Extinction rate of a population with infection, hopping and coalescence

Each site of an infinite chain is empty (0) or holds a particle (1). Strings of adjacent sites change as follows:
1 → 0 at rate 1
10 → 11 and 01 → 11 at rate 0.5 each
10 → 01 and 01 → 10 at rate 0.5 each
11 → 10 and 11 → 01 at rate 0.5 each
Bound the gap α above the empty state: the supremum of the rates at which the mean particle number decays exponentially from every finite start.

Bounds are rounded outwards (lower ones down, upper ones up). The percentage width comes from the printed bounds.

Let [w] count the occurrences of a pattern w, with * for any site, and let a prime denote the expected rate of change. Empty sites can be eliminated, as in [10] = [1] − [11]. Then
[1]′ = −2[11]
[11]′ = [1] − 5[11] + 2[1*1] − 2[111]
[1*1]′ = 2[11] − 4[1*1] − 2[111] + 2[1**1] − [1*11] − [11*1]
[111]′ = [11] + [1*1] − 8[111] + [1*11] + [11*1] − 2[1111]

Lower bounds. These equations need not close. It is enough to find a combination F, at least a multiple of the particle number, with F′ ≤ −γF in every finite configuration; then α ≥ γ.
- F = [1] has F′ = −2[11]. On the configurations 1, 11, 101, 111, 1001, 1011, 1101, 1111, −F′/F is 0, 1.00, 0, 1.33, 0, 0.67, 0.67, 1.50. In general −F′ = 2[11] ≥ 0, which does not show decay.
- F = 30[1] − 13[11] = 17[1] + 13[01] has F′ = −13[1] + 5[11] − 26[1*1] + 26[111]. On the configurations 1, 11, 101, 111, 1001, 1011, 1101, 1111, −F′/F is 0.43, 0.45, 0.87, 0.45, 0.43, 0.78, 0.78, 0.46. In general −F′ − 0.43F = 0.1[1] + 0.59[11] + 26[101] ≥ 0, so α ≥ 0.43.
- F = 100[1] − 50[11] − 23[1*1] + 20[111] = 47[1] + 30[01] + 23[001] + 3[011] has F′ = −50[1] + 24[11] + 12[1*1] − 14[111] − 46[1**1] + 43[1*11] + 43[11*1] − 40[1111]. On the configurations 1, 11, 101, 111, 1001, 1011, 1101, 1111, −F′/F is 0.50, 0.51, 0.50, 0.53, 0.73, 0.52, 0.52, 0.54. In general −F′ − 0.49F = 0.27[1] + 1.96[11] + 2.74[111] + 0.73[0010] + 46[1001] + 2.27[1011] + 3[1101] ≥ 0, so α ≥ 0.49.

Upper bounds. Ending the process once its particles span more than 3 sites only speeds the decay. The shapes 1, 11, 101, 111 then have the generator G = [[−2,1,0,0], [3,−5,1,1], [2,1,−6,1], [0,3,2,−7]]. The vector f = (38, 42, 29, 30) has −Gf = (34, 37, 26, 26) ≤ 0.897f, so α ≤ 0.897. Widths 2, 4, 6, 9, 12 with f optimized give 1.21, 0.734, 0.601, 0.543, 0.5298 (the last in 4 s).

An F with F′ ≥ −γF likewise gives α ≤ γ. Linear programs over the patterns up to each length, verified in integers, give:
length | α ≥ | α ≤ | seconds
1 | none | 2.00 | 0.2
2 | 0.438 | 1.00 | 0.2
3 | 0.504 | 0.740 | 0.2
4 | 0.519 | 0.637 | 0.2
5 | 0.5237 | 0.588 | 0.3
6 | 0.5250 | 0.562 | 0.5
8 | 0.5256 | 0.539 | 6

So 0.5256 ≤ α ≤ 0.5298, a width of 0.79% of the upper bound. Of the lengths tried, 2 is the first to prove exponential extinction.